Counting the levels of NaHe¹²⁺ under −8 at R = 2.5

An electron in ℝ³ has H = −½Δ − 11/r_A − 2/r_B in atomic units, with A and B fixed 2.5 apart. How many states, not counting spin, lie below E = −8?

Intervals for energies are rounded outwards (lower ends down, upper ends up). The percentage comes from the printed numbers.

The united atom, of charge 13, has n < 13/4 there, or 1 + 4 + 9 = 14 states. The classical phase space holds 8.30. None of this is a proof.

With ξ = (r_A+r_B)/2.5, η = (r_B−r_A)/2.5 and axial angular momentum ±m, 2r_Ar_B(H + 8) splits into
X = −∂(ξ²−1)∂ + m²/(ξ²−1) + 25(ξ²−1) − 32.5ξ and Y = −∂(1−η²)∂ + m²/(1−η²) + 25(1−η²) − 22.5η.
Its positive prefactor keeps the number of negative directions, so each pair of eigenvalues with αᵢ + βⱼ < 0 is one level under −8, whose united-atom name has l = j+m and n = i+l+1. On Laguerre and Legendre series X and Y are diagonal plus squares. Dropping all squares gives αᵢ ≥ 10(2i+m+1) − m²/4 − 39.8125 and βⱼ ≥ l(l+1) − 22.5. Keeping the squares among the first N and L coefficients raises these floors, and setting the other coefficients to zero gives ceilings. That brackets the number of levels at each m:
N | L | m=0 | m=1 | m≥2 | states | time
0 | 0 | 0–17 | 0–11 | 0–8 | 0–55 | 1 ms
2 | 3 | 3–13 | 1–6 | 0–2 | 5–29 | 6 ms
3 | 5 | 3–7 | 1–3 | 0–1 | 5–15 | 6 ms
4 | 7 | 3–4 | 1 | 0 | 5–6 | 6 ms
5 | 9 | 3–4 | 1 | 0 | 5–6 | 7 ms
6 | 12 | 3 | 1 | 0 | 5 | 8 ms

Here are the eigenvalues, each certified to a unit in its last place, and the last β with which each α has a negative sum. All of them grow with m, so the first empty m ends the list.
m = 0: α = −25.04, −7.25, 14.52, …; β = −11.33, 9.31, 25.22, …. −25.04 pairs up to 9.31 (1sσ, 2pσ); −7.25 pairs up to −11.33 (2sσ).
m = 1: α = −17.28, 2.71, …; β = −0.03, 18.62, …. −17.28 pairs up to −0.03 (2pπ).
m = 2: α = −9.3, …; β = 11.4, …. No sum is negative.
That makes exactly 3 + 2×(1) = 5 states.

Compared with the united atom, 3sσ, 3pσ, 3pπ, 3dσ, 3dπ and 3dδ have risen above −8. The last level in is 2sσ, in [−15.845, −15.844], and the first out is 3dσ, in [−7.941, −7.940]. Phase space was 66% too high.

At R = 1.25, X's last terms become 6.25(ξ²−1) − 16.25ξ, and Y's 6.25(1−η²) − 11.25η.
m = 0: α = −14.1, −5.9, 6.0, …; β = −5.1, 5.6, 11.7, 16.3, …. −14.1 pairs up to 11.7 (1sσ to 3dσ); −5.9 pairs up to 5.6 (2sσ, 3pσ).
m = 1: α = −11.3, −0.8, …; β = 1.2, 10.3, 16.5, …. −11.3 pairs up to 10.3 (2pπ, 3dπ).
m = 2: α = −8.14, 4.14, …; β = 7.92, 16.29, …. −8.14 pairs up to 7.92 (3dδ).
m = 3: α = −4.8, …; β = 15.5, …. No sum is negative.
That makes exactly 5 + 2×(2 + 1) = 11 states. From R = 2.5, the list gains 3dδ, 3dπ, 3dσ and 3pσ.

At R = 5, X's last terms become 100(ξ²−1) − 65ξ, and Y's 100(1−η²) − 45η.
m = 0: α = −47.4, −9.8, 31.9, …; β = −23.8, 16.8, 53.1, …. −47.4 pairs up to 16.8 (1sσ, 2pσ); −9.8 pairs up to −23.8 (2sσ).
m = 1: α = −29.6, 10.1, …; β = −2.5, 36.0, …. −29.6 pairs up to −2.5 (2pπ).
m = 2: α = −11.8, …; β = 18.8, …. No sum is negative.
That makes exactly 3 + 2×(1) = 5 states.